Proving Temple's hypothesis for ¹A₁′, ³A₂″ and ³E′ in H₆⁴⁺ (centred trigonal bipyramid, R = 3 bohr)

Two electrons move in the continuum around fixed nuclei: H(2) and H(3) are the poles of a trigonal bipyramid and H(4), H(5) and H(6) its equator, all at a distance R from H(1) at its centre, where R = 3. In atomic units Ĥ = h₁ + h₂ + 1/r₁₂, with h = −∇²/2 − 1/r_H(1) − 1/r_H(2) − 1/r_H(3) − 1/r_H(4) − 1/r_H(5) − 1/r_H(6). Energies omit the nuclear repulsion, 5·1/3 + 6·1/4.243 + 3·1/5.196 + 1/6 ≈ 3.825. The point group is D3h, with H(1) at (0, 0, 0), H(2) at (0, 0, 3.00) and H(4) at (3.00, 0, 0) and the others placed by symmetry. In each of the sectors ¹A₁′ (totally symmetric), ³A₂″ (transforming like z) and ³E′ (transforming like x), the levels are E₀ ≤ E₁ ≤ …, with each multiplet counted once. How much repulsion must a bound on E₁ keep for Temple's inequality to bound E₀?

Bounds are rounded outwards (lower ones and ρ down, upper ones up). Gaps and widths come from the printed numbers, and the gaps are rounded up.

For a normalized ψ of K symmetrized correlated Gaussians, λ = ⟨Ĥ⟩ is an upper bound and r = (Ĥ − λ)ψ is the residual. If λ < ρ ≤ E₁, then (Ĥ − E₀)(Ĥ − ρ) ≥ 0, which gives Temple's E₀ ≥ λ − ‖r‖²/(ρ − λ). Even with half its kinetic energy, h is certified to stay above −3.1. So with T the electrons' kinetic energy and any s > 0, Ĥ + c ≥ (T + s)/2 for c = 6.2 + s/2. Dividing the product by Ĥ + c discounts the residual's short wavelengths, and gives the weighted bound E₀ ≥ λ − μ(ρ + c)/(ρ − λ) for a certified μ ≥ 2⟨r|(T + s)⁻¹|r⟩. Both norms are rounded up far enough to cover the rounding of λ.

The states of h below −0.705 are counted by the eigenvalues above 1 of its Birman–Schwinger kernel. Expanding that in 1710 Sturmians, with a bound on the rest, shows that eigenvalue number 33 is at most 0.985, so there are only 32: 7×a₁′ + 4×a₂″ + 6×e′ + 4×e″ + a₂′. Gaussian orbitals |i⟩ approximate those, and e′ + a₁′ + a₂″ more allow for correlation. Bounds on their residuals prove h ≥ Σ eᵢ|i⟩⟨i| − 0.705(1 − P), where P projects on all 36. These are the main ones used below, with their radius about the centre of charge, their mean inverse distance from each kind of centre (which shows where they sit) and their e:

orbital | √⟨r²⟩ | ⟨1/r_H(1)⟩ | ⟨1/r_H(2)⟩ | ⟨1/r_H(4)⟩ | e
1a₁′ | 1.69 | 1.00 | 0.34 | 0.34 | −2.1752
1a₂″ | 2.87 | 0.41 | 0.57 | 0.26 | −1.7642
1e′ | 2.90 | 0.40 | 0.26 | 0.47 | −1.7277
2a₁′ | 3.13 | 0.43 | 0.63 | 0.25 | −1.6224
3a₁′ | 3.1 | 0.53 | 0.25 | 0.48 | −1.5872
2e′ | 3.1 | 0.40 | 0.27 | 0.35 | −1.3037
2a₂″ | 3.2 | 0.41 | 0.46 | 0.27 | −1.1795
3e′ | 4.1 | 0.35 | 0.23 | 0.28 | −1.0330
3a₂″ | 4.4 | 0.29 | 0.27 | 0.23 | −1.0199
4e′ | 4.2 | 0.28 | 0.29 | 0.25 | −0.9898
6a₁′ | 5.3 | 0.24 | 0.24 | 0.22 | −0.8570
5e′ | 5.4 | 0.24 | 0.19 | 0.23 | −0.8045

Without repulsion a configuration has its bare energy, the sum of its e. A state with an electron outside P is only known to lie above −2.1752 − 0.705 = −2.8802, a ceiling on every bound from these orbitals. Bazley's projection restores part of the repulsion: by Cauchy–Schwarz, 1/r₁₂ is at least the operator that is (Q r₁₂ Q)⁻¹ on a set Q of configurations and 0 elsewhere, so that replacement lowers every level. A bound is set either by an eigenvalue of the matrix inside Q or by something left outside. Q starts from the lowest two configurations. Each later step adds the lowest one outside if that holds the bound down, and otherwise the one that gains most at that step. The first few give a certificate: with their bare energies D on a diagonal and a rounded matrix M ≥ Q r₁₂ Q, completing squares in D + M⁻¹ − x leaves as many negative ones as there are eigenvalues below x. That is done with the exact M⁻¹ and shown rounded, without terms under 0.0005, and rounding M and x can leave it a little below the table's row for the same configurations. The conclusions use each table's last row, and not these short certificates. Each table also shows how far below λ the two bounds on E₀ fall with that ρ, rounded up.

¹A₁′ has 8·9/2 (a₁′⊗a₁′) + 5·6/2 (a₂″⊗a₂″) + 7·8/2 (e′⊗e′) + 4·5/2 (e″⊗e″) + 1·2/2 (a₂′⊗a₂′) = 90 configurations. With K = 128 (100 s), λ = −3.837389, ‖r‖² = 0.0229, s = 1, c = 6.7 and μ = 2.33×10⁻⁵.

added to Q | its bare energy | ρ set by | ρ | ρ − λ | Temple gap | weighted gap
nothing |  | 1a₁′ 2a₁′ | −3.798 | 0.039389 | 0.582 | 0.001717
(1a₁′)² | −2.1752 − 2.1752 = −4.3504 | 1a₁′ 2a₁′ | −3.798 | 0.039389 | 0.582 | 0.001717
1a₁′ 2a₁′ | −2.1752 − 1.6224 = −3.7976 | 1a₁′ 3a₁′ | −3.763 | 0.074389 | 0.308 | 0.000920
1a₁′ 3a₁′ | −2.1752 − 1.5872 = −3.7624 | (1a₂″)² | −3.529 | 0.308389 | 0.0743 | 0.000240
(1a₂″)² | −1.7642 − 1.7642 = −3.5284 | Q's matrix | −3.495 | 0.342389 | 0.0669 | 0.000219
1a₁′ 6a₁′ | −2.1752 − 0.8570 = −3.0322 | Q's matrix | −3.492 | 0.345389 | 0.0664 | 0.000217
1e′ 4e′ | −1.7277 − 0.9898 = −2.7175 | Q's matrix | −3.491 | 0.346389 | 0.0662 | 0.000216
all 90 |  | Q's matrix | −3.487 | 0.350389 | 0.0654 | 0.000214

Dropping the repulsion already gives ρ > λ. For the first three, with x = −3.495:

rows of M | rows of M⁻¹, to four decimals | diagonal of D + M⁻¹ − x
2.17  −0.44  −0.65 | 0.5075  0.0730  0.1065 | −0.3479
−0.44  3.28  −0.15 | 0.0730  0.3160  0.0296 | 0.0134
−0.65  −0.15  3.20 | 0.1065  0.0296  0.3355 | 0.0681

The quadratic form is about −0.348(v₁ − 0.210v₂ − 0.306v₃)² + 0.101(v₃ + 0.516v₂)² + 0.0019v₂². Outside Q nothing is below (1a₂″)² at −3.5284, so E₁ ≥ −3.5284.

³A₂″ has 8·5 (a₁′⊗a₂″) + 7·4 (e′⊗e″) = 68 configurations. With K = 128 (100 s), λ = −3.620950, ‖r‖² = 0.0220, s = 1, c = 6.7 and μ = 1.70×10⁻⁵.

added to Q | its bare energy | ρ set by | ρ | ρ − λ | Temple gap | weighted gap
nothing |  | 1a₂″ 2a₁′ | −3.387 | 0.233950 | 0.0941 | 0.000241
1a₁′ 1a₂″ | −2.1752 − 1.7642 = −3.9394 | 1a₂″ 2a₁′ | −3.387 | 0.233950 | 0.0941 | 0.000241
1a₂″ 2a₁′ | −1.7642 − 1.6224 = −3.3866 | 1a₁′ 2a₂″ | −3.355 | 0.265950 | 0.0828 | 0.000214
1a₁′ 2a₂″ | −2.1752 − 1.1795 = −3.3547 | 1a₂″ 3a₁′ | −3.352 | 0.268950 | 0.0818 | 0.000212
1a₂″ 3a₁′ | −1.7642 − 1.5872 = −3.3514 | 1a₁′ 3a₂″ | −3.196 | 0.424950 | 0.0518 | 0.000141
1a₁′ 3a₂″ | −2.1752 − 1.0199 = −3.1951 | Q's matrix | −3.183 | 0.437950 | 0.0503 | 0.000137
2a₁′ 2a₂″ | −1.6224 − 1.1795 = −2.8019 | Q's matrix | −3.174 | 0.446950 | 0.0493 | 0.000135
all 68 |  | Q's matrix | −3.170 | 0.450950 | 0.0488 | 0.000134

Dropping the repulsion already gives ρ > λ. For the first three, with x = −3.183:

rows of M | rows of M⁻¹, to four decimals | diagonal of D + M⁻¹ − x
3.43  −0.77  −0.38 | 0.3047  0.0437  0.0298 | −0.4517
−0.77  5.16  0.30 | 0.0437  0.2011  −0.0127 | −0.0025
−0.38  0.30  3.45 | 0.0298  −0.0127  0.2942 | 0.1225

The quadratic form is about −0.452(v₁ − 0.097v₂ − 0.066v₃)² + 0.124(v₃ − 0.079v₂)² + 0.0009v₂². Outside Q nothing is below 1a₂″ 3a₁′ at −3.3514, so E₁ ≥ −3.3514.

³E′ has 8·7 (a₁′⊗e′) + 5·4 (a₂″⊗e″) + 7·6/2 (e′⊗e′) + 7·1 (e′⊗a₂′) + 4·3/2 (e″⊗e″) = 110 configurations. With K = 128 (96 s), λ = −3.583370, ‖r‖² = 0.0284, s = 1, c = 6.7 and μ = 2.84×10⁻⁵.

added to Q | its bare energy | ρ set by | ρ | ρ − λ | Temple gap | weighted gap
nothing |  | 1a₁′ 2e′ | −3.479 | 0.104370 | 0.273 | 0.000877
1a₁′ 1e′ | −2.1752 − 1.7277 = −3.9029 | 1a₁′ 2e′ | −3.479 | 0.104370 | 0.273 | 0.000877
1a₁′ 2e′ | −2.1752 − 1.3037 = −3.4789 | 1e′ 2a₁′ | −3.351 | 0.232370 | 0.123 | 0.000410
1e′ 2a₁′ | −1.7277 − 1.6224 = −3.3501 | 1e′ 3a₁′ | −3.315 | 0.268370 | 0.106 | 0.000359
1e′ 3a₁′ | −1.7277 − 1.5872 = −3.3149 | 1a₁′ 3e′ | −3.209 | 0.374370 | 0.0759 | 0.000265
1a₁′ 3e′ | −2.1752 − 1.0330 = −3.2082 | Q's matrix | −3.181 | 0.402370 | 0.0706 | 0.000249
1a₁′ 5e′ | −2.1752 − 0.8045 = −2.9797 | Q's matrix | −3.178 | 0.405370 | 0.0701 | 0.000247
all 110 |  | Q's matrix | −3.168 | 0.415370 | 0.0684 | 0.000242

Dropping the repulsion already gives ρ > λ. For the first three, with x = −3.183:

rows of M | rows of M⁻¹, to four decimals | diagonal of D + M⁻¹ − x
3.41  −0.19  −0.19 | 0.2950  0.0168  0.0138 | −0.4249
−0.19  3.38  −0.06 | 0.0168  0.2969  0.0051 | 0.0010
−0.19  −0.06  4.12 | 0.0138  0.0051  0.2434 | 0.0763

The quadratic form is about −0.425(v₁ − 0.040v₂ − 0.033v₃)² + 0.0768(v₃ + 0.074v₂)² + 0.0012v₂². Outside Q nothing is below 1e′ 3a₁′ at −3.3149, so E₁ ≥ −3.3149.

Below, E₀ is enclosed by λ and the smallest gap. Separate Ritz calculations bound E₁ from above. The width of E₀'s enclosure is given relative to the ionization energy (the ion's ground energy, from a separate trial function, less this level's upper bound: −2.173 + 3.837 = 1.664 for ¹A₁′, −2.173 + 3.620 = 1.447 for ³A₂″, −2.173 + 3.583 = 1.410 for ³E′).

sector | leading configurations of E₀ → E₁ (uncertified) | E₀ | width | E₁ | E₁ − E₀
¹A₁′ | (1a₁′)² (85%) → 1a₁′ 2a₁′ (66%) | [−3.837603, −3.837389] | 0.013% | [−3.487, −3.470] | [0.350, 0.368]
³A₂″ | 1a₁′ 1a₂″ (97%) → 1a₂″ 2a₁′ (93%) | [−3.621084, −3.620950] | 0.0093% | [−3.17, −3.157] | [0.450, 0.465]
³E′ | 1a₁′ 1e′ (97%) → 1a₁′ 2e′ (94%) | [−3.583612, −3.583370] | 0.017% | [−3.168, −3.153] | [0.415, 0.431]

The second Ritz value of ψ's Gaussians, −3.155 in ³A₂″ and −3.116 in ³E′, is above E₁ and would be a false ρ. The lowest triplet is ³A₂″, as the same methods give ³E′ ≥ −3.583612, ³A₁′ ≥ −3.4910, ³E″ ≥ −3.2241 and at least −3.2189 in every other sector.